An electron and a repulsive charge in a hard sphere with an electric field and a magnetic field

In atomic units and without spin, H = ½(p + A)² + 1/r + 0.2z, with A = 0.45(−y, x, 0), in the continuum ball r < 3, with ψ = 0 at its wall. Enclose E, the lowest level with L_z = −1. Levels are counted within that sector.

Bounds are rounded outwards (lower ones and floors down, upper ones up). Gaps come from the printed numbers.

Split off U = 0.2z + 0.10125(x² + y²), which is at least −0.6 in the ball. The rest, including 0.45L_z, separates, and local energies bound its first levels:
level | orbital | at least | with U = −0.6
1 | 2p | 1.270 | 0.670
2 | 3d | 1.932 | 1.332
3 | 4f | 2.764 | 2.164

Try f = r(3 − r)Y(1, −1), where Y(ℓ, m) are normalized spherical harmonics with Condon–Shortley signs.
  zY(1, −1) = r[(√5/5)Y(2, −1)], and ⟨r⟩ = 15/8.
  (x² + y²)Y(1, −1) = r²[(4/5)Y(1, −1) − (2√14/35)Y(3, −1)], and ⟨r²⟩ = 15/4.
With ⟨½p²⟩ = 7/6 and ⟨1/r⟩ = 7/12, E ≤ 7/6 + 7/12 − 0.45 + 0.30375 ≤ 1.604, and the variance is 0.4602. Temple's bound E ≥ ⟨H⟩ − variance/(ρ − ⟨H⟩) needs a floor ρ under level 2 but above ⟨H⟩, and 1.332 is too low.

To raise it, replace U by sU − 0.6(1 − s), so that every level rises with s. A floor ρ for one level then stays valid at larger s. There, each negative root of (H − ρ)v = μ(H − ρ)²v in a basis gives a floor ρ + 1/μ for one of the levels below (Lehmann). With 105 polynomials, and each s chosen beforehand from their Ritz values:
s | floor used | new floors, from level 1 | seconds, given the matrices
0.95 | 2.164 for level 3 | 1.464, 2.121 | 0.006
With ρ = 2.121 as the floor for level 2, the single function f gives about 1.6038 − 0.4602/0.5172, so E ≥ 0.71. Two orthogonal functions, each normalized, do better:
function | row of H | row of H² | coefficient
r(3 − r)Y(1, −1) | 1.6037, 0.2488 | 3.0322, 2.6771 | 10
r(3 − r)(r − 15/8)Y(1, −1) | 0.2488, 4.2216 | 2.6771, 24.6410 | −1
That mixture has ⟨H⟩ ≈ 159.6156/101 ≈ 1.5804, ⟨H²⟩ ≈ 274.319/101 ≈ 2.7160 and variance 0.218, so 1.17 ≤ E ≤ 1.59.

Lehmann's lower bound is Temple's for the best mixture. Here it and Ritz's upper bound use polynomials in r, x, y and z that vanish at the wall, and Δ ≈ 0.660 is the distance to level 2.
degree | functions | Lehmann from 2.121 | Ritz | gap/Δ | seconds, given the matrices
2 | 1 | 0.71 | 1.61 | 1.4 | 0.004
3 | 3 | 1.21 | 1.55 | 0.52 | 0.004
4 | 6 | 1.476 | 1.508 | 0.048 | 0.005
5 | 10 | 1.4974 | 1.5036 | 0.0094 | 0.005
6 | 15 | 1.50225 | 1.50312 | 0.0013 | 0.005
8 | 28 | 1.5030756 | 1.5030813 | 8.6e-6 | 0.005
10 | 45 | 1.503081150 | 1.503081165 | 2.3e-8 | 0.005
The first floor, 1.332, is below E itself.

The best function has ⟨z⟩ ≈ −0.481 (f has 0) and ⟨x² + y²⟩ ≈ 2.60 (f has 3.00), and its largest weights are 0.9190 on Y(1, −1), 0.0725 on Y(2, −1), 0.0081 on Y(3, −1), 3.5e-4 on Y(4, −1) and 1.6e-5 on Y(5, −1) (uncertified).

Scaling the applied fields:
factor | steps in s | level 2's floor before | after | lower | upper
0.1 | 0 | 2.277 | 2.277 | 1.67802 | 1.67803
0.3 | 1 | 2.067 | 2.268 | 1.60791 | 1.60792
0.7 | 1 | 1.647 | 2.181 | 1.52389 | 1.52390
1 | 1 | 1.332 | 2.121 | 1.50308 | 1.50309
1.3 | 2 | 1.017 | 2.184 | 1.50893 | 1.50894